The spinless Salpeter equation for a particle of mass 0.5 in a linear potential with an exponential centre

In the continuum in three dimensions (ħ = c = 1), H = √(p² + 0.25) + V(r), with V = r − 2e^(−3r). Bound the lowest level E for ℓ = 0, 1 and 3. Gaps are relative to the kinetic energy, without the rest mass.

Bounds are rounded outwards (lower ones down, upper ones up). Gaps and other percentages come from the printed numbers.

Two local substitutes for the root give lower bounds. One is Herbst's inequality, which in the sector ℓ is |p| ≥ C/r with C = 2Γ(ℓ/2 + 1)²/Γ(ℓ/2 + ½)². It's applied after √(p² + 0.25) ≥ s|p| + 0.5√(1 − s²) for any s in [0, 1]. The other uses that the square root is operator monotone: for any φ(r), 0.25 + p² ≥ M = 0.25 + φ′ + (2ℓ + 2)φ/r − φ², so H ≥ V + √M if M ≥ 0. From above, the root lies below each tangent (0.25 + p² + μ²)/(2μ), which gives a Schrödinger operator, and Ritz's method can take it exactly in momentum space. All bounds are proved in interval arithmetic. Brackets show the gap to the best bound on the other side.

For ℓ = 0, where the kinetic energy is about 1.01 (uncertified):
- With C = 2/π and s = 0.93, V + 0.93C/r ≥ 1.237, with its minimum at r ≈ 0.51, and the mass adds about 0.184, so E ≥ 1.42 (70%).
- φ = 3/(2 + r) gives M = 0.25 + 6/(r(2 + r)) − 12/(2 + r)² and E ≥ 1.78 (35%), tightest at r ≈ 0.67.
- φ = 3.97/(2 + r) − 1.52e^(−2r) gives M = 0.25 + 7.94/(r(2 + r)) − 19.7309/(2 + r)² − 3.04e^(−2r)/r + 3.04e^(−2r) + 12.0688e^(−2r)/(2 + r) − 2.3104e^(−4r) and E ≥ 1.99 (14%), tightest at r ≈ 0.36 and 0.88.
- The best φ solves a Klein–Gordon problem: a validated node count shows 0.25 + p² ≥ max(2.03 − V, 0)², so E ≥ 2.030 (9.8%).
- The nonrelativistic tangent μ = 0.5 adds 0.5 to the level of p² + V, at most 2.2499, so E ≤ 2.750 (71%).
- The tangent μ = 1.5 adds about 0.8333 to the level of p²/3 + V, at most 1.4261, so E ≤ 2.260 (23%).
- The radial function e^(−1.7r) has ⟨V⟩ = 162239/278528 ≈ 0.58249 and ⟨p²⟩ = 2.89, so Jensen's inequality would put its kinetic term below 1.7721. Its momentum density, ∝ p²/(p² + 2.89)⁴, gives about 1.55255, so E ≤ 2.136 (10%).
- Polynomials of 4, 6 and 8 terms times e^(−2.5r) give E ≤ 2.12890, 2.12882 and 2.12882 (1.2 s).
So 2.030 ≤ E ≤ 2.12882, a gap of 9.8%. The last Ritz step gained under 0.1% of that.

For ℓ = 1, where the kinetic energy is about 1.23 (uncertified):
- With C = π/2 and s = 0.95, V + 0.95C/r ≥ 2.382, with its minimum at r ≈ 1.1, and the mass adds about 0.156, so E ≥ 2.53 (38%).
- φ = 9/(5 + r) gives M = 0.25 + 36/(r(5 + r)) − 90/(5 + r)² and E ≥ 2.80 (16%), tightest at r ≈ 1.3.
- φ = 3/(5 + r) + 1.29r e^(−0.5r) gives M = 0.25 + 12/(r(5 + r)) + 6.45e^(−0.5r) − 0.645r e^(−0.5r) − 12/(5 + r)² − 7.74r e^(−0.5r)/(5 + r) − 1.6641r²e^(−r) and E ≥ 2.910 (7.4%), tightest at r ≈ 1.1.
- The best φ gives E ≥ 2.957 (3.5%).
- The nonrelativistic tangent μ = 0.5 adds 0.5 to the level of p² + V, at most 3.3444, so E ≤ 3.845 (72%).
- The tangent μ = 1.7 adds about 0.9235 to the level of p²/3.4 + V, at most 2.1722, so E ≤ 3.096 (11%).
- The radial function r e^(−1.8r) has ⟨V⟩ = 3746339/2898918 ≈ 1.29232 and ⟨p²⟩ = 3.24, so Jensen's inequality would put its kinetic term below 1.8682. Its momentum density, ∝ p⁴/(p² + 3.24)⁶, gives about 1.71873, so E ≤ 3.012 (4.5%).
- Polynomials of 4, 6 and 8 terms times r e^(−2.5r) give E ≤ 3.00072, 3.00063 and 3.00062 (1.1 s).
So 2.957 ≤ E ≤ 3.00062, a gap of 3.5%. The last Ritz step gained under 0.1% of that.

For ℓ = 3, where the kinetic energy is about 1.68 (uncertified):
- With C = 9π/8 and s = 0.97, V + 0.97C/r ≥ 3.695, with its minimum at r ≈ 1.8, and the mass adds about 0.122, so E ≥ 3.81 (21%).
- φ = 14/(5 + r) gives M = 0.25 + 112/(r(5 + r)) − 210/(5 + r)² and E ≥ 3.98 (11%), tightest at r ≈ 2.0.
- φ = 14.7/(5 + r) − 7.7r e^(−2r) gives M = 0.25 + 117.6/(r(5 + r)) − 230.79/(5 + r)² − 69.3e^(−2r) + 15.4r e^(−2r) + 226.38r e^(−2r)/(5 + r) − 59.29r²e^(−4r) and E ≥ 4.075 (4.9%), tightest at r ≈ 0.84 and 1.9.
- The best φ gives E ≥ 4.141 (1.0%).
- The nonrelativistic tangent μ = 0.5 adds 0.5 to the level of p² + V, at most 5.0499, so E ≤ 5.550 (84%).
- The tangent μ = 2.2 adds about 1.1568 to the level of p²/4.4 + V, at most 3.0702, so E ≤ 4.227 (5.1%).
- The radial function r³ e^(−2.3r) has ⟨V⟩ ≈ 1.9347 and ⟨p²⟩ = 5.29, so Jensen's inequality would put its kinetic term below 2.3538. Its momentum density, ∝ p⁸/(p² + 5.29)¹⁰, gives about 2.2388, so E ≤ 4.174 (2.0%).
- Polynomials of 4, 6 and 8 terms times r³ e^(−3r) give E ≤ 4.15819, 4.15812 and 4.15812 (1.2 s).
So 4.141 ≤ E ≤ 4.15812, a gap of 1.0%. The last Ritz step gained under 0.1% of that.

The step from ℓ = 0 to ℓ = 1 is therefore between 0.82 and 0.98.